⁴²Ca in the d3/2–f7/2 shell model with a contact force, spin 0

⁴²Ca is modelled as four protons and six neutrons outside an inert ³²S core, in the finite basis of the orbits 0d3/2 and 0f7/2 at ε = 0 and 2.9 MeV. They interact only through the contact force −C b³ δ(r₁ − r₂), for oscillator orbitals of length b, with C = 80 MeV. Bound E, the lowest of the 706 levels with spin I = 0 and either parity.

Bounds are rounded outwards (lower ones down, upper ones up). Gaps come from the printed numbers.

Diagonal elements of the interaction V, in MeV:
d3/2–d3/2, J = 0…3: −2.67, −1.60, −0.53, −1.60
d3/2–f7/2, J = 2…5: −3.59, −1.20, −0.80, −1.52 (T = 0) and 0, −0.40, 0, −1.27 (T = 1)
f7/2–f7/2, J = 0…7: −3.89, −2.04, −0.93, −0.96, −0.45, −0.91, −0.23, −1.59
Between J = 0 pairs in d3/2, f7/2, V ≈ [−2.67, −2.96; −2.96, −3.89].

Average over all determinants of protons (d3/2)⁴, neutrons (d3/2)⁴ (f7/2)². Pair counts times means of the unrounded V, isospin 0 then 1, are 10·(−1.600) + 18·(−0.889) for d3/2–d3/2, 4·(−1.571) + 12·(−0.524) for d3/2–f7/2 and 1·(−0.556) for f7/2–f7/2. With Σε = 5.8, this centroid, taken without regard to spin, is −39.33.

H is the sum over 45 pairs of V + (ε₁ + ε₂)/9, whose lowest eigenvalues, with their (J, T), are at least −5.935 (0⁺, 1), −3.270 (2⁻, 0), −2.947 (1⁺, 0) and −1.769 (3⁺, 0). So E ≥ 45·(−5.935) ≥ −267.08. By Yang's bound one pair state holds at most 10·16/(2·24) = 10/3 pairs, so filling the multiplets gives E ≥ 10·(−5.935) + (50/3)·(−3.270) + 10·(−2.947) + (25/3)·(−1.769) ≥ −158.07.

Minimizing ⟨H⟩ over two-body density matrices that obey necessary conditions gives a lower bound. Coupled to good angular momentum, the matrix has 24 entries, with ⟨I²⟩ = 0 and ⟨T²⟩ ≥ 2. D, Q and G require ⟨O†O⟩ ≥ 0 for O = aa, a†a† and a†a, and T1 and T2 require ⟨O†O + OO†⟩ ≥ 0 for a†a†a† and a†a†a, in blocks labelled by the rank, parity and isospin of O. Where a row's optimum clearly violates a block not yet imposed, one is named. The last row gives up isospin averaging, to fix exactly Z = 4 valence protons.
conditions | blocks, largest size | E ≥ | gap | violated eigenvalue | time
D | 16, 2 | −183.42 | 1517% | G(1⁺, 0): −5.0 | 9 ms
DQ | 32, 2 | −178.69 | 1464% | G(1⁺, 0): −3.6 | 20 ms
DG | 40, 2 | −53.70 | 61% | Q(0⁺, 1): −0.11 | 20 ms
DQG | 56, 2 | −53.50 | 59% | T2(3/2⁻, 1/2): −0.17 | 30 ms
+T1 | 89, 7 | −52.86 | 52% | T2(3/2⁺, 1/2): −0.084 | 60 ms
+T2 | 128, 20 | −48.89 | 7.3% | – | 0.2 s
+sharp Z | 142, 40 | −48.65 | 4.6% | – | 0.5 s
From above, diagonalization in the better parity sector (18,074 states, 0.9 s) gives −48.24. So −48.65 ≤ E ≤ −48.24 MeV, with the lower bound from the +sharp Z row, whose own certificate isn't printed. Gaps to that upper bound are shares of 8.91 MeV, the trial state's gain below the centroid.

In the trial state, the DQG certificate's squares make up its gap of 5.26 MeV (G 95%, D 3%, Q 2%). Of its 24 G blocks, these matter most. Listed, from unrounded values, are the lowest eigenvalue at the DQ optimum, the MeV lost if the block is dropped, its squares' value in the trial state, and the main transitions in its leading square (where that is well determined).
block | eigenvalue | loss | value | transitions
(2⁻, 1) | −0.44 | 6.4 | 1.51 | 84% f7/2→d3/2, 16% d3/2→f7/2
(3⁺, 0) | −3.62 | 5.3 | 0.16 | 79% f7/2→f7/2, 21% d3/2→d3/2
(4⁻, 0) | −2.01 | 4.0 | 0.17 | 91% f7/2→d3/2, 9% d3/2→f7/2
(1⁺, 1) | −1.47 | 3.2 | 1.28 | 64% f7/2→f7/2, 36% d3/2→d3/2
(2⁻, 0) | −2.18 | 3.0 | 0.27 | 81% f7/2→d3/2, 19% d3/2→f7/2
(5⁺, 0) | −1.03 | 2.4 | 0.10 | 100% f7/2→f7/2
(1⁺, 0) | −3.63 | 0.75 | 0.06 | –
(3⁻, 0) | −2.06 | 0.55 | 0.16 | 75% f7/2→d3/2, 25% d3/2→f7/2

The orbits' occupations (uncertified), and the number of pairs in the fullest J = 0 isotriplet:
optimum | d3/2 | f7/2 | pairs
DQ | 4.00 | 6.00 | 27.93
DQG | 5.72 | 4.28 | 3.79
+T1 | 5.88 | 4.12 | 3.78
+T2 | 6.61 | 3.39 | 3.31
diagonalization | 6.68 | 3.32 | 3.32

The lowest level of each of these spins, with the same H, has these two lower bounds and upper bound:
I | DQG | +T2, proton number fixed exactly | E ≤
0 | −53.50 | −48.65 | −48.24
2 | −53.28 | −48.36 | −44.23
4 | −52.75 | −47.67 | −43.64
6 | −51.90 | −46.41 | −43.43
8 | −50.73 | −44.55 | −38.53
10 | −49.24 | −42.04 | −37.30
These figures can't order I = 2 against I = 0. Above the I = 0 level, I = 4 lies at 0.57 to 5.01, I = 6 lies at 1.83 to 5.22 and I = 8 lies at 3.69 to 10.12 MeV, and I = 10 lies above it too.